Frustrating spins 1/2 on a polyhedron of 2 triangles, 6 quadrilaterals and 2 pentagons

All 12 sites have spin s = 1/2. H = Σ J Sᵢ·Sⱼ over 20 bonds:
J = 2 on 1–2, 1–4, 2–3, 2–8, 3–4, 4–5, 5–6, 5–11, 8–9, 9–10
J = 1 on 1–7, 3–12, 6–10, 7–8, 8–12, 10–11
J = x on 6–7, 7–9, 9–12, 11–12
As x rises from 0, bound the first point x* at which the ground state's total spin changes.

Bounds are rounded outwards (lower ones down, upper ones up), and the intercepts and slopes of the states' lines are rounded up. Percentages come from the printed bounds.

Write H = A + xB. For x ≤ 0, Lieb–Mattis applies to the sublattices {1,3,5,8,10} and {2,4,6,7,9,11,12}, of spins 5×1/2 = 5/2 and 7×1/2 = 7/2, so S = 1. Let E be the lowest energy with S = 1, and F that of the other 6 sectors. Certified diagonalization (<0.1 s) gives, at x = 0:
S | multiplets | energy ≥ | slope ⟨B⟩ ≤
0 | 132 | −9.523 | −0.583
1 | 297 | −10.114 | 0.723
2 | 275 | −8.598 | 0.704
3 | 154 | −6.306 | 0.760
4 | 54 | −3.027 | 0.932
The 2 sectors left out have energy ≥ 1.311.

Split B into solvable pieces, with S(…) summing spins:
  S₇·S(6,9) ≥ −(1/2)×(1 + 1) = −1; likewise S₁₂·S(9,11)
So B ≥ −2×1 = −2. By Weyl, F ≥ −9.523 − 2x while E's state at x = 0 gives E ≤ −10.113 + 0.723x, so x* ≥ 0.59/2.723 ≥ 0.216.

E and F are concave, so they lie above their chords and below their states' lines ⟨A⟩ + x⟨B⟩. The spin holds while one of E's lines is under F's chords, and has changed once one of F's lines is under E's chords. A coarse scan first finds the spin changed at x = 0.5, so start there.
x = 0.5: E ≥ −9.786 with line −10.071 + 0.573x, and F ≥ −9.884 (S = 0) with line −9.458 − 0.849x.
  −10.071 + 0.573x minus F's chord is −0.548 at 0 and 0.0995 at 0.5, so x* ≥ 0.5×0.548/0.6475 ≥ 0.423.
  −9.458 − 0.849x minus E's chord is 0.656 at 0 and −0.0965 at 0.5, so x* ≤ 0.5×0.656/0.7525 ≤ 0.436.
x = 0.43: E ≥ −9.8269 with line −10.0849 + 0.6004x, and F ≥ −9.825 (S = 0) with line −9.4742 − 0.8156x.
  [0, 0.43] is safe: at worst, at 0.43, −9.826 < −9.825.
  −10.0849 + 0.6004x minus F's chord is −0.001728 at 0.43 and 0.0993 at 0.5, so x* ≥ 0.43 + 0.07×0.001728/0.101028 ≥ 0.4311.
  −9.4742 − 0.8156x minus E's chord is 0.001992 at 0.43 and −0.096 at 0.5, so x* ≤ 0.43 + 0.07×0.001992/0.097992 ≤ 0.4315.

So 0.4311 ≤ x* ≤ 0.4315. The width is 0.093% of the lower end, and Weyl's bound reached 50% of that end. To first order in x, S = 0 would cross at (−9.523 + 10.114)/(0.723 + 0.583) ≈ 0.453. Classical spins start to cant near 0.411. Further diagonalization finds a ground state with S = 0 at x = 0.433, 0.5, 1, 1.5, 2 and 3; S = 1 at x = 5 and 10.